Error bounds on the spatial extent of nitrosyl fluoride

Nitrosyl fluoride, FNO, lies in the yz plane, with z pointing from N to O and F on the +y side. It has F–N = 1.48 Å, N–O = 1.14 Å and ∠FNO = 111°. Ĥ is the Coulomb Hamiltonian of 14 electrons (10 more are frozen) in 10 orbitals: 6a′² 7a′² 8a′² 1a″² 9a′² 2a″² 10a′² of Hartree–Fock (RHF) in cc-pVDZ, and the 3 virtual combinations closest to the STO-3G space. Its rounded integrals define a finite-basis problem, not the continuum one. Energies are in mEh, with totals counted from E(RHF) = −228.634 Eh. The Fock levels are 6a′ −989 (47% on O), 7a′ −800 (45% on O), 8a′ −779, 1a″ −738, 9a′ −624 (85% on F), 2a″ −615 (74% on F), 10a′ −508 (39% on O), 3a″ 107 (58% on N), 11a′ 267 (59% on N) and 12a′ 797 (54% on N). Percentages are uncertified weights of orbitals on atoms and, below, of vectors in excitations i → a of the RHF determinant (only the largest are listed).

ψ is the lowest of 2528 ¹A′ states (in Cs), and A is the spatial extent, Σr² over the 14 active electrons, about the centre of nuclear charge (in a₀²). Operators are projected on these states. Enclose ⟨A⟩ in ψ from the means E, a and standard deviations σ, Δ of Ĥ, A in trial states φ: Ritz vectors in the Hartree–Fock determinant's Krylov spaces. A sharp floor under the second level may be used. Bounds are rounded outwards. Widths are taken from the printed bounds; other table entries, intermediate steps and diagnostics use unrounded values.

As an exception, ratios quoted in the text come from the printed numbers. Bounds on sin θ are rounded up, and the worst-case cos θ down.

The one-electron matrix of A has the rounded eigenvalues 2.1, 3.08, 3.22, 4.59, 5.85, 5.91, 5.99, 6.02, 6.45, 7.92. Filling the unrounded ones from either end with 7 pairs gives A₋ = 61.4 ≤ A ≤ A₊ = 85.5. Shell by shell, RHF gives 2×5.939 (6a′) + 2×5.375 (7a′) + 2×5.682 (8a′) + 2×4.893 (1a″) + 2×6.011 (9a′) + 2×5.907 (2a″) + 2×5.944 (10a′) ≈ 79.50. The determinant's Δ² = 2×1.48² (6a′ → 11a′) + 2×1.22² (1a″ → 3a″) + 2×1.20² (7a′ → 11a′) + 2×1.08² (6a′ → 12a′) + 2×0.909² (8a′ → 12a′) + 2×0.508² (7a′ → 12a′) + … ≈ 3.93², and its σ² = 471² is 9.4% 7a′ 1a″ → 3a″ 11a′, 9.0% 1a″² → 3a″² and 8.8% 8a′ 1a″ → 3a″ 12a′. The second ¹A′ level (56% 2a″ → 3a″), rounded down, is β = 147. A verified Cholesky factorization of Ĥ − β plus a rank-one term proves that only ψ lies below it (this step needs the whole matrix, and is not timed below).

Write ψ = φ cos θ + χ sin θ, with χ ⊥ φ. Any admixture of levels above β adds to the spread of φ's energy, so (Temple, Eckart) tan θ ≤ σ/(β − E), which for Krylov 2 is 232.6/(147 + 107.6): at worst, sin θ = 0.675 and cos θ = 0.7378. If B ⪰ 0 has mean b in φ, Cauchy–Schwarz gives ⟨B⟩ ≥ ⟨ψ|B|φ⟩²/b ≥ (b cos θ − Δ sin θ)²/b for a positive bracket (Weinhold). Here a = 79.34 and Δ = 3.412. For B = A − 61.4 the bracket is 17.94×0.7378 − 3.412×0.675 = 10.93, so ⟨A⟩ ≥ 61.4 + 10.93²/17.94 ≈ 68.0. For B = 85.5 − A the bracket is 6.16×0.7378 − 3.412×0.675 = 2.24, so ⟨A⟩ ≤ 85.5 − 2.24²/6.16 ≈ 84.7.

The same steps for each trial state, with the milliseconds taken to find it, give:
φ | dimension | ms | E | σ | a | Δ | sin θ ≤ | lower | upper
RHF | 1 | <0.1 | 0.0 | 471 | 79.50 | 3.93 | 0.955 | 61.5 | A₊
Krylov 2 | 2 | 8 | −107.6 | 233 | 79.34 | 3.41 | 0.675 | 68.0 | 84.7
Krylov 4 | 4 | 14 | −130.9 | 96.0 | 79.11 | 3.38 | 0.327 | 75.2 | 81.7
Krylov 6 | 6 | 19 | −134.5 | 50.7 | 78.99 | 3.43 | 0.178 | 77.2 | 80.4
Krylov 8 | 8 | 25 | −135.2 | 24.8 | 78.95 | 3.44 | 0.0877 | 78.2 | 79.6
Krylov 12 | 12 | 34 | −135.6 | 11.0 | 78.94 | 3.42 | 0.0389 | 78.65 | 79.22
Krylov 16 | 16 | 44 | −135.7 | 2.15 | 78.95 | 3.43 | 0.00762 | 78.89 | 79.01
Krylov 24 | 24 | 65 | −135.7 | 0.107 | 78.9491 | 3.43 | 0.000380 | 78.9464 | 78.9517

The RHF value, 79.50205, is first excluded by Krylov 12, and Krylov 24 proves that correlation in this space lowers ⟨A⟩ by 0.5503 to 0.5557 a₀². The width at Krylov 24 is 0.96% of 0.553, the distance from RHF's 79.502 to the uncertified true 78.949.

Diagonalization (uncertified) gives E₀ = −135.71 and ⟨A⟩ = 78.94907, and locates the slack. For some of the trial states, the table compares the bound on sin θ that an exact E₀ would allow with the true value, and then shows what the error χ is made of and how much it changes ⟨A⟩:
φ | E − E₀ | Eckart's √((E − E₀)/(β − E₀)) | true sin θ | χ | unsigned cosine of χ and (A − a)φ | linear term, sin 2θ ⟨χ, Aφ⟩ | ⟨A⟩ − a
Krylov 2 | 28 | 0.32 | 0.17 | 50% doubles | 0.28 | −0.32 | −0.39
Krylov 4 | 4.8 | 0.14 | 0.087 | 54% singles | 0.25 | −0.15 | −0.16
Krylov 6 | 1.2 | 0.067 | 0.053 | 69% singles | 0.11 | −0.038 | −0.043
Krylov 8 | 0.49 | 0.042 | 0.036 | 72% singles | 0.0050 | −0.0012 | −0.0031
Krylov 12 | 0.063 | 0.015 | 0.011 | 65% singles | 0.10 | 0.0073 | 0.0071

At Krylov 4, the bound on sin θ is 3.8 times the truth: it allows for an error only 283 above E₀, while the root-mean-square excitation is 1110.

With Krylov 24's sin θ ≤ 0.000380, other observables are bounded too:
observable | range | RHF | a | Δ | lower | upper
dipole moment μ_z, Σqz over all charges q, about the centre of nuclear charge (in D) | [−23.5, 27.3] | 0.5893 | 0.6794 | 4.47 | 0.6759 | 0.6828
quadrupole moment Θ_xx, ½Σq(3x² − r²) over all charges q, about the centre of nuclear charge (in ea₀²) | [−9.1, 6.4] | 1.6923 | 1.4136 | 2.00 | 1.4121 | 1.4152

Varying ∠FNO, with new orbitals, Krylov 24 gives:
∠FNO | β − E | σ | sin θ ≤ | range | a | Δ | lower | upper
90° | 263 | 0.107 | 0.000408 | [58.3, 74.7] | 70.9298 | 2.45 | 70.9278 | 70.9318
111° | 283 | 0.107 | 0.000380 | [61.4, 85.5] | 78.9491 | 3.43 | 78.9464 | 78.9517
120° | 281 | 0.126 | 0.000449 | [62.4, 89.9] | 82.0877 | 3.87 | 82.0841 | 82.0912
140° | 248 | 0.269 | 0.00109 | [63.9, 98.1] | 87.848 | 4.70 | 87.837 | 87.858
160° | 157 | 1.31 | 0.00832 | [64.9, 103.8] | 91.44 | 5.13 | 91.35 | 91.53

So ⟨A⟩ rises at each step from 90° to 160°.